Beyond T2 with three-electron density matrices: H₂CP⁻ with C–H1 at 1.3 Å, (6e, 6o)

The model geometry is planar C2v, with these bond lengths in Å: C–P 1.68; each C–H 1.12. Angle: H1–C–H2 110°. From there C–H1 is set to 1.3 Å, the pieces moving rigidly. H is the Coulomb Hamiltonian of 6 electrons in the 6 natural orbitals of a ¹A′ CASSCF/def2-SVP solution, with 9 inner orbitals (8 a′, 1 a″) kept full. This finite model is defined by its integrals in double precision, and its lower bounds say nothing about the continuum.

Orbitals (Cs labels; main atomic weights):
1 (a′): σ(C–H2); H2 1s 47%, C 2p 36%
2 (a′): σ(C–H1); H1 1s 51%, C 2p 39%
3 (a″): π(C–P); C 2p 57%, P 3p 42%
4 (a″): π*(C–P); P 3p 55%, C 2p 43%
5 (a′): σ*(C–H1); H1 1s 44%, C 2p 29%
6 (a′): σ*(C–H2); H2 1s 45%, C 2p 34%

The determinant Φ with occupations |222000⟩ lies at −379.5253 hartree. E is H's lowest singlet eigenvalue, in millihartree (mEh) from there, and −E will be called the correlation energy. How much of the gap that the two-electron conditions leave do the four three-electron conditions close, and which of them matter?

Energy bounds are rounded outwards (lower ones down, upper ones up). The gaps and percentages that follow come from the printed numbers.

⟨H⟩ is linear in the one- and two-electron density matrices (the moments), so its minimum under conditions that every state obeys is a lower bound, here certified in interval arithmetic. The minimizing moments are called the optimum. With annihilators a, occupations n = a†a and their total N, ⟨B†B⟩ ≥ 0 for any linear combination B of monomials aa (D), a†a† (Q) or a†a (G). For aaa (T1) or a†aa (T2), the three-electron terms cancel in ⟨B†B + BB†⟩ ≥ 0. The moments are spin-invariant, and obey the sum rules ⟨X(N − 6)⟩ = ⟨XS_z⟩ = 0 for X = 1 or a†a.

Full CI (95 ¹A′ functions) gives a state Ψ with the leading weights |222000⟩ 0.926, |220200⟩ 0.042, |202020⟩ 0.013, |022002⟩ 0.0062, |211110⟩ 0.0037, |121101⟩ 0.0026. Ψ proves E ≤ −75.2525 and is numerically exact, so a lower bound's gap to that is its own slack. With two-electron moments alone:
conditions | E ≥ | gap | gap over −E | seconds
DQG | −80.46 | 5.2075 | 6.9% | 0.09
DQG+T1 | −76.377 | 1.1245 | 1.5% | 0.2
DQG+T1+T2 | −75.4413 | 0.1888 | 0.25% | 0.8

T1 and T2 each ask only that a sum of two squares be positive. With three-electron moments as further unknowns, each square can be held positive alone: ⟨B†B⟩ ≥ 0 for B of type aaa (D3) and a†a†a† (Q3), which add up to T1, and a†aa (E3) and a†a†a (F3), which add up to T2. The sum rules, now also with X = a†a†aa, tie the 20 electron triples to the 15 pairs. The unknowns grow from 204 to 1,579, and the new conditions are matrices of these sizes, by spatial symmetry.
operators | a′ | a″
D3, Q3, spin 1/2 | 36 | 34
D3, Q3, spin 3/2 | 8 | 12
E3, F3, spin 1/2 | 112 | 104
E3, F3, spin 3/2 | 44 | 46

Each line below adds some of them to DQG+T1+T2. An eigenvalue is the least value of a condition's mean square over B with coefficients of norm 1, and the last column has those below −10⁻⁵ of the conditions left out, at the optimum found. That optimum is uncertified. Its three-electron moments do not enter ⟨H⟩ and need not be unique, so one violated inequality can sometimes be mended at no cost, even where the whole condition cannot.
added | E ≥ | gap over −E | share of the DQG+T1+T2 gap closed | seconds | eigenvalues
D3 and Q3 | −75.4412 | 0.25% | 0.1% | 5.4 | E3 −0.0011, F3 −0.0011
E3 | −75.2689 | 0.022% | 91% | 5.1 | Q3 −0.00013, F3 −0.00019
F3 | −75.2689 | 0.022% | 91% | 6.4 | D3 −0.00012, E3 −0.00017
E3 and F3 | −75.2551 | 0.0035% | 99% | 7.7 | –
all four | −75.2550 | 0.0033% | 99% | 7.8 | –

With D3 and Q3, the optimum violates F3, for example on orbitals 2 [σ(C–H1)], 3 [π(C–P)] and 5 [σ*(C–H1)]. Take B₁ = a†₃↑a†₅↑a₂↓ and B₂ = a†₂↑a†₃↑a₅↓.
rounded mean of | Ψ | optimum
B₁†B₁ = n₂↓(1−n₃↑)(1−n₅↑) = n₂↓ − n₂↓n₃↑ − n₂↓n₅↑ + n₂↓n₃↑n₅↑ | 0.04370 | 0.04403
B₂†B₂ = (1−n₂↑)(1−n₃↑)n₅↓ | 0.00078 | 0.00046
B₁†B₂ = (1−n₃↑)a†₂↑a†₂↓a₅↓a₅↑ | −0.00563 | −0.00474
In the last column the cross term's size exceeds the Cauchy–Schwarz limit √(0.04403×0.00046) = 0.00450. For B = B₁ + 8B₂, ⟨B†B⟩ = 0.04403 + 64×0.00046 − 16×0.00474 = −0.00237, against 0.00354 in Ψ. T2 lets this pass, because the optimum's ⟨BB†⟩ is about 58, which makes up for it. Imposing this 2×2 block alone gains next to nothing.

The optima can be compared with Ψ. In this selection, n with no arrow counts both spins.
rounded mean of | Ψ | all four | DQG+T1+T2 | DQG
n₁ | 1.977 | 1.977 | 1.977 | 1.974
n₂ | 1.965 | 1.965 | 1.964 | 1.963
n₃ | 1.906 | 1.906 | 1.906 | 1.899
n₄ | 0.094 | 0.094 | 0.094 | 0.101
n₅ | 0.036 | 0.036 | 0.036 | 0.038
n₆ | 0.022 | 0.022 | 0.022 | 0.025
a†₄↑a†₄↓a₃↓a₃↑ | −0.202 | −0.202 | −0.202 | −0.210
a†₅↑a†₅↓a₂↓a₂↑ | −0.114 | −0.114 | −0.115 | −0.121
a†₆↑a†₆↓a₁↓a₁↑ | −0.081 | −0.081 | −0.082 | −0.090

So −75.2550 ≤ E ≤ −75.2525. The three-electron conditions divide the gap by about 0.1888/0.0025 = 76, for 9.8 times the run time.